Lehmann's bounds on two ¹A₁ levels of two electrons on five charges 1/2 (centred tetrahedron, R = 3 bohr)

Two electrons move in the continuum around fixed point charges: X(2), X(3), X(4) and X(5) form a regular tetrahedron, at a distance R from X(1) at its centre, where R = 3. In atomic units Ĥ = h₁ + h₂ + 1/r₁₂, with h = −∇²/2 − (1/2)/r_X(1) − (1/2)/r_X(2) − (1/2)/r_X(3) − (1/2)/r_X(4) − (1/2)/r_X(5). Energies omit the Coulomb energy among the centres, 4·(1/4)/3 + 6·(1/4)/4.899 ≈ 0.640. The point group is Td, with X(1) at (0, 0, 0) and X(2) at (1.73, 1.73, 1.73) and the others placed by symmetry. In the sector ¹A₁ (totally symmetric), the levels are E₀ ≤ E₁ ≤ …, with each multiplet counted once. Enclose the lowest few together.

Energy bounds are rounded outwards (lower ones and ρ down, upper ones up), and certified gaps are rounded up. The height above E₀ and its percentage come from the printed bounds.

The states of h below −0.137 are counted by the eigenvalues above 1 of its Birman–Schwinger kernel. Expanding that in 1425 Sturmians, with a bound on the rest, shows that eigenvalue number 31 is at most 0.968, so there are only 30: 5×a₁ + 6×t₂ + 2×e + t₁. Gaussian orbitals |i⟩ approximate those, and 2×a₁ + 2×t₂ + e more, marked °, allow for correlation. Bounds on their residuals prove h ≥ Σ eᵢ|i⟩⟨i| − 0.137(1 − P), where P projects on all 40. These are the main ones used below, with their radius about the centre of charge, their mean inverse distance from each kind of centre (which shows where they sit) and their e:

orbital | √⟨r²⟩ | ⟨1/r_X(1)⟩ | ⟨1/r_X(2)⟩ | e
1a₁ | 2.43 | 0.63 | 0.33 | −0.7622
1t₂ | 3.62 | 0.34 | 0.32 | −0.5263
2a₁ | 4.82 | 0.40 | 0.24 | −0.3911
3a₁ | 8.0 | 0.21 | 0.18 | −0.2285
4a₁ | 8.1 | 0.17 | 0.15 | −0.1994
5a₁ | 13 | 0.12 | 0.11 | −0.1437
6a₁° | 5.9 | 0.43 | 0.27 | −0.1091

Without repulsion a configuration has its bare energy, the sum of its e. A state with an electron outside P is only known to lie above −0.7622 − 0.137 = −0.8992, a ceiling on every bound from these orbitals. Bazley's projection restores part of the repulsion: by Cauchy–Schwarz, 1/r₁₂ is at least the operator that is (Q r₁₂ Q)⁻¹ on a set Q of configurations and 0 elsewhere, so that replacement lowers every level.

Alone in Q, a configuration is lifted by 1/⟨r₁₂⟩, which is less than its true ⟨1/r₁₂⟩, while the others stay at their bare energies. The lowest few are:

sector | configuration | bare | ⟨r₁₂⟩ | bare + 1/⟨r₁₂⟩ | ⟨1/r₁₂⟩
¹A₁ | (1a₁)² | −0.7622 − 0.7622 = −1.5244 | 3.137 | −1.21 | 0.416
¹A₁ | 1a₁ 2a₁ | −0.7622 − 0.3911 = −1.1533 | 4.815 | −0.95 | 0.319
¹A₁ | (1t₂)² | −0.5263 − 0.5263 = −1.0526 | 4.179 | −0.81 | 0.359
¹A₁ | 1a₁ 3a₁ | −0.7622 − 0.2285 = −0.9907 | 7.762 | −0.86 | 0.182
¹A₁ | 1a₁ 4a₁ | −0.7622 − 0.1994 = −0.9616 | 7.866 | −0.83 | 0.159
¹A₁ | 1a₁ 5a₁ | −0.7622 − 0.1437 = −0.9059 | 12.65 | −0.83 | 0.110
¹A₁ | 1a₁ 6a₁° | −0.7622 − 0.1091 = −0.8713 | 5.369 | −0.69 | 0.302

That projection supplies a ρ ≤ Eₙ. Take the lowest n Ritz functions ψ of K correlated Gaussians, with upper bounds λ and residuals r = (Ĥ − λ)ψ. If their matrix of (Ĥ − x)(Ĥ − ρ) has k negative eigenvalues, then at least k levels lie between x and ρ, so Eₙ₋ₖ > x. That is Lehmann's bound. Even with half its kinetic energy, h is certified to stay above −0.94. So with T the electrons' kinetic energy and any s > 0, Ĥ + c ≥ (T + s)/2 for c = 1.88 + s/2. Dividing the product by Ĥ + c gives a weighted bound, in which (ρ + c)μ takes the place of ‖r‖² when x is near λ, for a certified μ ≥ 2⟨r|(T + s)⁻¹|r⟩. For comparison, "one by one" estimates the gap from applying that to single functions from the top down, each taking as its ρ the better of the result for the level above and Bazley's bound on it.

¹A₁ has 7·8/2 (a₁⊗a₁) + 8·9/2 (t₂⊗t₂) + 3·4/2 (e⊗e) + 1·2/2 (t₁⊗t₁) = 71 configurations. With Q made from the lowest orbitals:

orbitals | size of Q | E₀ ≥ | E₁ ≥ | E₂ ≥
1 | 1 | −1.2057 | −1.1533 | −1.0526
4 | 2 | −1.1996 | −1.1533 | −0.9907
5 | 4 | −1.1960 | −0.9907 | −0.9616
8 | 6 | −1.1956 | −0.9907 | −0.9616
13 | 10 | −1.1945 | −0.9907 | −0.9616
18 | 21 | −1.1938 | −0.9242 | −0.9059
30 | 40 | −1.1931 | −0.9238 | ceiling
34 | 53 | −1.1919 | −0.9230 | ceiling
40 | 71 | −1.1891 | −0.9207 | ceiling

Take n = 2, ρ = −0.9, s = 0.5 and c = 2.13. In brackets is each Ritz value's gap to its weighted lower bound, with both rounded outwards:

K | λ₀ | λ₁ | seconds
2 | −1.152 (no bound) | −0.887 (no bound) | 0.5
4 | −1.171 (no bound) | −0.895 (no bound) | 1.1
8 | −1.1799 (0.2234) | −0.9132 (0.3032) | 2.7
16 | −1.1839 (0.0093) | −0.9166 (0.1239) | 7.5
32 | −1.1846 (0.0014) | −0.9173 (0.0282) | 22
64 | −1.18473 (0.00017) | −0.9175 (0.0025) | 82

At K = 64, the certified gaps compare with the estimates from the matrix's diagonal alone:

level | ‖r‖²/(ρ − λ) | unweighted gap | μ(ρ + c)/(ρ − λ) | weighted gap | one by one
E₀ | 0.00636/0.28473 ≈ 0.022 | 0.029 | 3.49×10⁻⁵·1.23/0.28473 ≈ 0.00015 | 0.00017 | 0.00016
E₁ | 0.00434/0.0175 ≈ 0.25 | 0.25 | 3.40×10⁻⁵·1.23/0.0175 ≈ 0.0024 | 0.0025 | 0.0024

level | leading configurations (uncertified) | best enclosure | height above E₀
E₀ | (1a₁)² 86%, 1a₁ 2a₁ 9% | [−1.18490, −1.18473] | —
E₁ | 1a₁ 2a₁ 49%, 1a₁ 3a₁ 36% | [−0.9200, −0.9175] | [0.26473, 0.26740] (±0.50%)